Free energy of a spin-1/2 Heisenberg cluster on a ring of 12

Quantum spins a, b, c, d, e, f, g, h, i, j, k, l of size 1/2 have H = ΣJ S·S′ = a·b + c·d + e·f + g·h + i·j + k·l + 2 (a·l + b·c + d·e + f·g + h·i + j·k). With ħ and Boltzmann's constant 1, bound F = −T ln Z at T = 2.

Bounds are rounded outwards (lower ones down, upper ones up), and the gaps between them come from the printed numbers.

There are 2¹² = 4096 states. With X = S(S + 1) = 3/4, the means mₙ of Hⁿ over them are m₁ = 0, m₂ = ΣJ²XX′/3 = (6×(3/4)² + 6×4×(3/4)²)/3 = 45/8 and, with no triangles, m₃ = −ΣJ³XX′/6 = −(6×(3/4)² + 6×8×(3/4)²)/6 = −81/16. Exact integer traces give the next ones as 2817/32, −3915/16, 599661/256, −5895099/512.

Adding angular momenta, a·b ≥ −3/4, 2 a·l ≥ −3/2, 2 b·c ≥ −3/2, c·d ≥ −3/4, 2 d·e ≥ −3/2, e·f ≥ −3/4, 2 f·g ≥ −3/2, g·h ≥ −3/4, 2 h·i ≥ −3/2, i·j ≥ −3/4, 2 j·k ≥ −3/2 and k·l ≥ −3/4, so H ≥ −27/2. Parallel spins give the ceiling 9/2.

Z/4096 is the mean over the spectrum of φ(x) = exp(−(1/2)x), whose derivatives alternate in sign. A Gauss, Radau or Lobatto rule replaces the spectrum by a few weighted nodes with the same first K moments. It fixes none, one or both of those two ends as nodes, and the others are the roots of an orthogonal polynomial. By Hermite's remainder it overestimates Z if it has a node at −27/2, and otherwise underestimates it.
K = 2: Radau gives (5/167) φ(−27/2) + (162/167) φ(5/12) ≈ 25.57 + 0.79, so F ≥ −23.180.
   Radau gives (18/23) φ(−5/4) + (5/23) φ(9/2) ≈ 1.462 + 0.023, so F ≤ −17.426.
K = 3: Lobatto gives (83/9936) φ(−27/2) + 0.8166 φ(−81/98) + (731/4176) φ(9/2) ≈ 7.134 + 1.234 + 0.018, so F ≥ −20.889.
   Gauss, from the roots of 40x² + 36x − 225, gives 0.4068 φ((−9 − 3√259)/20) + 0.5932 φ((−9 + 3√259)/20) ≈ 1.703 + 0.222, so F ≤ −17.945.
K = 4: Radau, from the roots of 1462x² + 210x − 7763, gives 0.0018008 φ(−27/2) + 0.478279 φ(−2.37725) + 0.51992 φ(2.2336) ≈ 1.5380 + 1.5700 + 0.1702, so F ≥ −19.011.
   Radau, from the roots of 166x² + 518x − 473, gives 0.23285 φ(−3.8589) + 0.6789 φ(0.7384) + 0.08827 φ(9/2) ≈ 1.6033 + 0.4693 + 0.0093, so F ≤ −18.102.
K = 5: Lobatto, from the roots of 36460x² + 84714x − 127907, gives 0.0005725 φ(−27/2) + 0.2932 φ(−3.366) + 0.6315 φ(1.042) + 0.07473 φ(9/2) ≈ 0.489 + 1.578 + 0.375 + 0.008, so F ≥ −18.428.
   Gauss, from the roots of 14744x³ + 38964x² − 195676x − 144531, gives 0.1082114 φ(−4.931000) + 0.579927 φ(−0.671629) + 0.31186 φ(2.9599) ≈ 1.27358 + 0.81136 + 0.07099, so F ≤ −18.171.
K = 6: Radau, from the roots of x³ + 1.6306x² − 13.417x − 4.4288, gives 0.00016056 φ(−27/2) + 0.14778 φ(−4.432) + 0.58188 φ(−0.3201) + 0.27018 φ(3.122) ≈ 0.137 + 1.355 + 0.683 + 0.057, so F ≥ −18.242.
   Radau, from the roots of x³ + 5.4107x² − 4.6340x − 17.690, gives 0.05726 φ(−5.678) + 0.44989 φ(−1.6364) + 0.4455 φ(1.904) + 0.04738 φ(9/2) ≈ 0.979 + 1.020 + 0.172 + 0.005, so F ≤ −18.190.

Twenty traces took 31 s. Gaps are relative to −T ln 4096 − F, which is 1.56 at the last row's midpoint, and K = 11 is skipped.
K | F ≥ | F ≤ | gap
6 | −18.242 | −18.190 | 3.3%
7 | −18.208 | −18.196 | 0.77%
8 | −18.1996 | −18.1976 | 0.13%
9 | −18.19831 | −18.19793 | 0.024%
10 | −18.198041 | −18.197984 | 0.0037%
12 | −18.1979981 | −18.1979967 | 9.0×10⁻⁵%
For the lower bound at K = 6, the floor −9.33 from a certified diagonalization gives −18.211.

The susceptibility has χT = tr M²e^(−H/T)/Z, with M = ΣSᶻ. The same rules bound that trace, on the spectrum weighted by M², and it is divided by the opposite bound on Z. The mean of M² over all states is ΣX/3 = 3, that of M²H is (2/9)ΣJXX′ = 9/4, and higher powers of H give 33/2, 81/4, 6795/32, 18693/128. With K = 12:
T | F ≥ | F ≤ | χT ≥ | χT ≤
8 | −66.907 | −66.906 | 2.716 | 2.717
4 | −34.022 | −34.021 | 2.433 | 2.434
2 | −18.198 | −18.197 | 1.891 | 1.892
1 | −11.470 | −11.466 | 1.039 | 1.046
1/2 | −10.39 | −9.50 | 0.04 | 2.50